The one-dimensional soft-Coulomb model of He₂⁺

Three electrons on a continuous line repel by w(r) = 1/√(r² + 1), in atomic units. Fixed nuclei of charges 2 and 2 at x = −2.5 and 2.5 attract each with v(x) = −2/√((x + 2.5)² + 1) − 2/√((x − 2.5)² + 1). E is the lowest doublet. Nuclear repulsion is not included.

Bounds, including those on v, orbital energies and Onsager's cost, are rounded outwards (lower ones down, upper ones up). Gaps and the percentage recovered come from the printed numbers.

Cutting the line at ±10 with Neumann conditions can only lower E, and v ≥ −0.424 outside. With one, two or three electrons out there, their repulsion dropped and the rest bounded as below, the energy is at least −3.570 − 0.424 = −3.994, −1.913 − 2 × 0.424 = −2.761 or −3 × 0.424 = −1.272. So a lower bound for |x| < 10 holds on the whole line, up to −3.994.

At the nuclei, v(2.5) = −2/√26 − 2 = −2.392. Inside the cuts, orbitals 1 to 5 have energies of at least −1.913, −1.875, −1.312, −1.059, −0.799. Dropping w gives E ≥ −2 × 1.913 − 1.875 = −5.701.

Onsager: w is positive definite, so the three electrons with countercharges 1.2 and 1.2 at −2.5 and 2.5 have energy ≥ 0, self-terms included. In place of their repulsion, v becomes −0.8/√((x + 2.5)² + 1) − 0.8/√((x − 2.5)² + 1), at a cost of ½(3 + 1.2² + 1.2²)w(0) + 1.44w(5) ≤ 3.223. The new levels inside the cuts give E ≥ −2 × 0.718 − 0.645 − 3.223 = −5.304, recovering 34% of w's effect (about 1.16).

A preliminary trial state gives E ≤ −4.54. Bazley's inequality w ≥ P[P(w + c)⁻¹P]⁻¹P − c holds for any projection P and shift c > 0. If P keeps the orbital products with energy under the cutoff −4.54 + 3c, all others stay at or above −4.54, and a finite matrix gives the bound. Projected singly, the pairs in the orbitals (1,1,2), even or odd under exchange, would trade means for harmonic means:
pair | number | ⟨w⟩ | 1/⟨1/(w + 0.02)⟩ − 0.02
(1,1) even | 1 | 0.488 | 0.336
(1,2) odd | 1.5 | 0.487 − 0.260 ≈ 0.227 | 0.211
(1,2) even | 0.5 | 0.487 + 0.260 ≈ 0.747 | 0.676
First order is about −5.701 + 0.488 + 1.5 × 0.227 + 0.5 × 0.747 ≈ −4.499. The cutoff −4.48 keeps 16 doublets and gives −4.568. The best trial state's main configurations in the first eight orbitals have these uncertified weights.
orbitals | energy | in that matrix's lowest state | in the best trial state
(1,1,2) | −2 × 1.913 − 1.875 = −5.701 | 0.9666 | 0.9517
(1,2,3) | −1.913 − 1.875 − 1.312 = −5.100 | 0.0149 | 0.0146
(1,2,5) | −1.913 − 1.875 − 0.799 = −4.587 | 0.0067 | 0.0115
(1,1,4) | −2 × 1.913 − 1.059 = −4.885 | 0.0092 | 0.0101
(2,3,3) | −1.875 − 2 × 1.312 = −4.499 | 0.0024 | 0.0043
(1,3,4) | −1.913 − 1.312 − 1.059 = −4.284 | left out | 0.0031
(2,4,4) | −1.875 − 2 × 1.059 = −3.993 | left out | 0.0010
all others | – | 0.0002 | 0.0037

Rayleigh–Ritz with walls at ±10 gives upper bounds, and gaps are relative to w's effect, 1.16.
c | cutoff | Neumann states | lower | upper | gap | time
0.02 | −4.48 | 16 | −4.568 | −4.532 | 3.1% | 30 ms
0.2 | −3.94 | 42 | −4.554 | −4.540 | 1.2% | 30 ms
0.5 | −3.04 | 127 | −4.5473 | −4.5436 | 0.32% | 50 ms
1 | −1.54 | 451 | −4.54536 | −4.54448 | 0.076% | 0.14 s
2 | 1.46 | 1591 | −4.54482 | −4.54469 | 0.011% | 1.6 s
With fewer states, Neumann cuts at ±4 give −4.766 inside but only −5.136 outside, and walls there give −4.265. Neumann cuts at ±6 give −4.550 inside and −4.355 outside, and walls there give −4.540. Altogether −4.54482 ≤ E ≤ −4.54469.

Moving the two nuclei gives:
distance | nuclear repulsion | that plus E
4 | 4w(4) = 0.9701 | [−3.79442, −3.79354]
4.5 | 4w(4.5) = 0.8677 | [−3.77570, −3.77481]
5 | 4w(5) = 0.784465 | [−3.76036, −3.76022]
5.5 | 4w(5.5) = 0.7155 | [−3.74987, −3.74891]
6.5 | 4w(6.5) = 0.6082 | [−3.73639, −3.73539]
The total rises at each step outwards.